Contact forces on a line: energy bounds for AAB, AAC and AABC with masses 1 : 2 : 1

Particles on a continuous line, at zero total momentum, have H = Σpᵢ²/2mᵢ − Σgᵢⱼ δ(xᵢ − xⱼ), with ħ = 1, masses m_A = 1, m_B = 2 and m_C = 1, and couplings g_AA = 0, g_AB = 2, g_AC = 4 and g_BC = 3. Like particles are bosons. Bound the bottom E of the spectrum of AAB, AAC and AABC, and test its stability.

Bounds given as decimals are rounded outwards (lower ones down, upper ones up), and decimal values of ε down. Percentages come from the printed numbers.

Pairs. If the kinetic energy is shared out as Σaᵢⱼpᵢⱼ², with pᵢⱼ conjugate to xᵢ − xⱼ, each attractive pair contributes at least −g²/4a. With μ the reduced mass, the naive a = 1/[2μ(N − 1)], for N particles, drops the pairs' overall motion, and Hall and Post's a = (mᵢ + mⱼ)/(2μΣm) does not. Their optimized version also mixes spectators' momenta into each pᵢⱼ (particles are numbered alphabetically). Percentages are gaps to the best upper bound, relative to its size.
For AAB, the attractive pairs AB get a = 3/8 and E ≥ 2 × (−8/3) = −16/3 (97%), or a = 9/16 and E ≥ 2 × (−16/9) = −32/9 (31%). With p₁₃ = (p₁ − p₃)/2 − (21/64)p₂, the shares can be a = 0.7281, rounded down, and E ≥ −2.747 (1.5%).
For AAC, the attractive pairs AC get a = 1/2 and E ≥ 2 × (−8) = −16 (93%), or a = 2/3 and E ≥ 2 × (−6) = −12 (44%). With p₁₃ = (p₁ − p₃)/2 − (19/82)p₂, the shares can be a = 0.9325, rounded down, and E ≥ −8.580 (3.3%).
For AABC, the attractive pairs AB, AC and BC get a = (1/4, 1/3, 1/4) and E ≥ 2 × (−4) + 2 × (−12) − 9 = −41 (111%), or a = (9/20, 2/5, 9/20) and E ≥ 2 × (−20/9) + 2 × (−10) − 5 = −265/9 (51%). With p₁₃ = (p₁ − p₃)/2 − (14/71)p₂ − (17/142)p₄, p₁₄ = (p₁ − p₄)/2 − (14/71)p₂ − (17/142)p₃ and p₃₄ = (p₃ − p₄)/2, the shares can be a = (0.3359, 0.6922, 0.4526), rounded down, and E ≥ −22.49 (16%).

Orderings. Cut space into the orderings of the particles, and split each contact's g into shares y and y′ for the two orderings that meet there. In one ordering, give the particles numbers u that step up by y from left to right. Completing the squares |∂ᵢΨ + 2mᵢuᵢΨ|², with Σmu shifted to 0, absorbs those shares and leaves the energy ε = −2[Σmu² − (Σmu)²/Σm], so E ≥ min ε. One choice is y = g/2. Another is Barta's, 2mᵢuᵢ = −∂ᵢ ln ψ for ψ = exp(−Σκᵢⱼ|xᵢ − xⱼ|) with κ = μg, and then ε is ψ's local energy. Mirror images are counted together.
For AAB, κ = 0 (AA) and 4/3 (AB).
ordering | ε for y = g/2 | 2mu from ψ | its ε
AAB | −2 | −4/3, −4/3, 8/3 | −32/9
ABA | −4 | −4/3, 0, 4/3 | −16/9
Halving is limited by ABA, where u = (0, 1, 2) and E ≥ −2[6 − 4²/4] = −4 (48%). Barta's choice is limited by AAB, and gives E ≥ −32/9 (31%).
For AAC, κ = 0 (AA) and 2 (AC).
ordering | ε for y = g/2 | 2mu from ψ | its ε
AAC | −16/3 | −2, −2, 4 | −12
ACA | −16 | −2, 0, 2 | −4
Halving is limited by ACA, where u = (0, 2, 4) and E ≥ −2[20 − 6²/3] = −16 (93%). Barta's choice is limited by AAC, and gives E ≥ −12 (44%).
For AABC, κ = 0 (AA), 4/3 (AB), 2 (AC) and 2 (BC).
ordering | ε for y = g/2 | 2mu from ψ | its ε
AABC | −42/5 | −10/3, −10/3, 2/3, 6 | −263/9
AACB | −123/5 | −10/3, −10/3, 2, 14/3 | −167/9
ABAC | −92/5 | −10/3, −2, −2/3, 6 | −223/9
ABCA | −123/5 | −10/3, −2, 2, 10/3 | −127/9
ACAB | −188/5 | −10/3, −2, 2/3, 14/3 | −119/9
BAAC | −12 | −14/3, −2/3, −2/3, 6 | −215/9
Halving is limited by ACAB, where u = (0, 2, 4, 5) and E ≥ −2[70 − 16²/5] = −188/5 (93%). Barta's choice is limited by AABC, and gives E ≥ −263/9 (50%).

Best shares. Maximizing min ε, with y + y′ ≥ g at each contact, is a convex problem, whose solution is rounded here. The last column compares its multipliers with the orderings' probabilities in the best one-term trial state, each rounded so that they add up to 1. For AAB:
ordering | y | ε | probability
AAB | 0, 1.17 | −2.738 | 0.586 / 0.528
ABA | 0.83, 0.83 | −2.756 | 0.414 / 0.472
So E ≥ −2.756, and with six decimals in y, E ≥ −2.746 (1.5%, 0.05 s).
For AAC:
ordering | y | ε | probability
AAC | 0, 2.54 | −8.603 | 0.634 / 0.554
ACA | 1.46, 1.46 | −8.527 | 0.366 / 0.446
So E ≥ −8.603, and with six decimals in y, E ≥ −8.575 (3.2%, 0.01 s).
For AABC:
ordering | y | ε | probability
AABC | 0, 1.57, 2.26 | −19.77 | 0.169 / 0.140
AACB | 0, 2.32, 0.74 | −19.73 | 0.149 / 0.154
ABAC | 1.07, 0.43, 2.7 | −19.78 | 0.183 / 0.162
ABCA | 1.27, 1.5, 1.3 | −19.74 | 0.219 / 0.248
ACAB | 1.11, 1.68, 0.73 | −19.73 | 0.154 / 0.179
BAAC | 0.93, 0, 2.89 | −19.74 | 0.126 / 0.117
So E ≥ −19.78, and with six decimals in y, E ≥ −19.75 (1.5%, 0.03 s).

Upper bounds. The state exp(−Σ c × gap between neighbours) is continuous if each rate c depends only on the two groups that the gap separates, and an ordering then has weight Π1/c, as does its mirror image.
For AAB, ψ has c = 4/3 (A|AB) and 8/3 (B|AA), and the weighted mean of its ε gives E ≤ −8/3. Rates (1.4, 2.5) give −2.695, and a sum of six such terms gives −2.706 (0.4 s).
For AAC, ψ has c = 2 (A|AC) and 4 (C|AA), and the weighted mean of its ε gives E ≤ −8. Rates (2.3, 3.7) give −8.243, and a sum of six such terms gives −8.309 (0.3 s).
For AABC, ψ has c = 10/3 (A|ABC), 14/3 (B|AAC), 6 (C|AAB), 20/3 (AA|BC) and 16/3 (AB|AC), and the weighted mean of its ε gives E ≤ −1663/87. Rates (3.6, 5, 5.5, 6.5, 5.6) give −19.38, and a sum of six such terms gives −19.46 (2.9 s).

Result. The same method bounds the fragments, whose energies are the break-up thresholds. For AAB, −2.746 ≤ E ≤ −2.706. The thresholds obey E(AB) ≥ −4/3 and E(AA) ≥ 0, so AAB is stable by at least 1.3. For AAC, −8.575 ≤ E ≤ −8.309. The thresholds obey E(AC) ≥ −4 and E(AA) ≥ 0, so AAC is stable by at least 4.3. For AABC, −19.75 ≤ E ≤ −19.46. The thresholds obey E(ABC) ≥ −10.97, E(AAC) ≥ −8.58, E(AC) + E(AB) ≥ −5.34 and E(BC) + E(AA) ≥ −3.00, and the rest are no lower than the last, so AABC is stable by at least 8.4.